Klein–Gordon levels of a spinless particle in a logarithmically softened charge, from both sides

In the continuum in two dimensions (ħ = c = 1, unit mass), (E − V)²ψ = (1 − ∇²)ψ with V = −0.5 ln(1 + 1/r). Bound the lowest positive E for m = 0, |m| = 1 and |m| = 2. Errors are relative to the binding energy 1 − E.

Bounds are rounded outwards (lower ones down, upper ones up). Errors come from the printed numbers.

In each sector, and for any φ(r), completing a square gives 1 − ∇² ≥ M = 1 + φ′ + (2|m| + 1)φ/r − φ². A solution needs (E − V)² ≥ M somewhere, and V ≤ 0, so E ≥ inf L with L = V + √M. From above, a trial energy E < 1 is at or above the level once ⟨(E − V)²⟩ ≥ 1 + ⟨p²⟩ in some state, so any reduced radial function u gives E ≤ ⟨V⟩ + √(1 + ⟨p²⟩ − ⟨V²⟩ + ⟨V⟩²). From a simple start, and with coefficients from convex optimization, each step adds the term that does best and can be rounded and proved in interval arithmetic, with near ties going to the shorter formula. A few of the others, picked by rank, are compared with it, using unrounded and uncertified optima. The tables give L at a few radii, the lower bound's error, and the time to round and prove it. Errors are measured from the middle of a validated node count's interval.

Take m = 0.
1. With φ = 0.54, M = 0.54/r + 0.7084 and L ≥ 0.77, tightest at r ≈ 0.89.
2. Adding 1/(0.5 + r) removes 88% of the error. That gain would be 91% as large with r/(0.2 + r) and 41% with r/(2 + r). With φ = 0.5926 − 0.18/(0.5 + r), M = 0.5926/r + 0.64882524 − 0.18/(r(0.5 + r)) + 0.213336/(0.5 + r) + 0.1476/(0.5 + r)² and L ≥ 0.8051, tightest at r ≈ 0.44 and ∞.
3. Adding r/√(0.04 + r²) removes 75% of the error. That gain would be 98% as large with 1/(0.05 + r) and 26% with 1/(5 + r). With φ = 0.485 − 0.186/(0.5 + r) + 0.103r/√(0.04 + r²), φ′ + φ/r = 0.485/r − 0.372/(r(1 + 2r)²) + 0.515(2 + 25r²)/(1 + 25r²)^(3/2) and L ≥ 0.8087, tightest at r ≈ 0.74 and 9.3.
4. Adding r/(0.05 + r) removes 62% of the error. That gain would be 60% as large with r/√(0.0025 + r²) and 23% with r/√(1 + r²). With φ = 0.38 − 0.179/(0.5 + r) + 0.055r/√(0.04 + r²) + 0.152r/(0.05 + r), φ′ + φ/r = 0.38/r − 0.358/(r(1 + 2r)²) + 0.275(2 + 25r²)/(1 + 25r²)^(3/2) + 6.08(1 + 10r)/(1 + 20r)² and L ≥ 0.80944, tightest at r ≈ 0.59 and 6.5.
A node count gives 0.809902 < E < 0.809903.
step | L(0.1) | L(0.59) | L(1.5) | L(3) | L(6) | error | time
1 | 1.273 | 0.779 | 0.778 | 0.799 | 0.816 | 21% | 10 ms
2 | 0.8844 | 0.8056 | 0.8064 | 0.8060 | 0.8057 | 2.5% | 80 ms
3 | 0.8128 | 0.8090 | 0.8090 | 0.8089 | 0.8088 | 0.63% | 0.2 s
4 | 0.81715 | 0.80945 | 0.80969 | 0.80953 | 0.80945 | 0.24% | 0.3 s
u = √r e^(−0.48r) has ⟨p²⟩ = 0.2304, ⟨V⟩ ≈ −0.28046 and ⟨V²⟩ ≈ 0.11599, so the root is about 1.09228 and E ≤ 0.8119 (1.1%). u = √r e^(−0.542√(r² + 0.36)) has ⟨p²⟩ ≈ 0.234433, ⟨V⟩ ≈ −0.285461 and ⟨V²⟩ ≈ 0.115446, so the root is about 1.095662 and E ≤ 0.81021 (0.16%). The Schrödinger level, near 0.8299 with its rest mass, is too high by about 11%.

Take |m| = 1. As V ≥ −0.5/r, N = ½ + √(1 − 0.25) ≈ 1.36603 gives E ≥ N/√(N² + 0.25) ≥ 0.9390 (33%).
1. With φ = 0.29, M = 0.87/r + 0.9159 and L ≥ 0.9528, tightest at r ≈ 5.0.
2. Adding r/(1 + r²) removes 89% of the error. That gain would be 97% as large with 1/(1 + r). With φ = 0.2986 − 0.0807r/(1 + r²), M = 0.8958/r + 0.91083804 − 0.3228/(1 + r²) + 0.04819404r/(1 + r²) + 0.15488751r²/(1 + r²)² and L ≥ 0.95408, tightest at r ≈ 2.1 and 7.2.
3. Adding 1/(0.2 + r) removes 71% of the error. That gain would be 92% as large with r/(0.04 + r²). With φ = 0.2983 − 0.03r/(1 + r²) − 0.0551/(0.2 + r), M = 0.8949/r + 0.91101711 − 0.1653/(r(0.2 + r)) + 0.03287266/(0.2 + r) − 0.12/(1 + r²) + 0.017898r/(1 + r²) + 0.05206399/(0.2 + r)² − 0.003306r/((0.2 + r)(1 + r²)) + 0.0591r²/(1 + r²)² and L ≥ 0.954188, tightest at r ≈ 6.4.
A node count gives 0.95423254 < E < 0.95423255.
step | L(1) | L(3.5) | L(6.3) | L(10) | L(20) | error | time
1 | 0.9898 | 0.9534 | 0.9530 | 0.9538 | 0.9551 | 3.1% | 10 ms
2 | 0.96035 | 0.95414 | 0.95409 | 0.95410 | 0.95418 | 0.33% | 80 ms
3 | 0.954988 | 0.954243 | 0.954189 | 0.954214 | 0.954298 | 0.097% | 0.2 s
u = r^(3/2) e^(−0.28r) has ⟨p²⟩ = 49/625 = 0.0784, ⟨V⟩ ≈ −0.0830878 and ⟨V²⟩ ≈ 0.0091780, so the root is about 1.0373647 and E ≤ 0.954277 (0.097%). u = r^1.57 e^(−0.296r) has ⟨p²⟩ ≈ 0.08005867, ⟨V⟩ ≈ −0.08396504 and ⟨V²⟩ ≈ 0.00925182, so the root is about 1.03819891 and E ≤ 0.9542339 (0.0030%).

Take |m| = 2. As V ≥ −0.5/r, N = ½ + √(4 − 0.25) ≈ 2.43649 gives E ≥ N/√(N² + 0.25) ≥ 0.9795 (10%).
1. With φ = 0.19, M = 0.95/r + 0.9639 and L ≥ 0.98125, tightest at r ≈ 15.
2. Adding r/(0.5 + r) removes 99% of the error. That gain would be 96% as large with r/(4 + r²). With φ = 0.0773 + 0.114607r/(0.5 + r), M = 0.3865/r + 0.99402471 + 0.687642/(0.5 + r) − 0.0177182422r/(0.5 + r) − 0.114607r/(0.5 + r)² − 0.013134764449r²/(0.5 + r)² and L ≥ 0.9814129, tightest at r ≈ 11.
A node count gives 0.981414240 < E < 0.981414241.
step | L(5) | L(9.4) | L(15) | L(22) | L(30) | error | time
1 | 0.98304 | 0.98142 | 0.98126 | 0.98131 | 0.98139 | 0.88% | 20 ms
2 | 0.9814270 | 0.9814131 | 0.9814132 | 0.9814137 | 0.9814138 | 0.0072% | 0.1 s
u = r^(5/2) e^(−0.19r) has ⟨p²⟩ = 0.0361, ⟨V⟩ ≈ −0.03632984 and ⟨V²⟩ ≈ 0.00160783, so the root is about 1.01774851 and E ≤ 0.9814187 (0.024%). u = r^2.56 e^(−0.192r) has ⟨p²⟩ ≈ 0.0351611650, ⟨V⟩ ≈ −0.0358798489 and ⟨V²⟩ ≈ 0.0015610870, so the root is about 1.0172941765 and E ≤ 0.981414328 (0.00047%).

Without the node counts, the best bounds above put the steps from one of these levels to the next between 0.14397 and 0.14480, and between 0.027179 and 0.027227.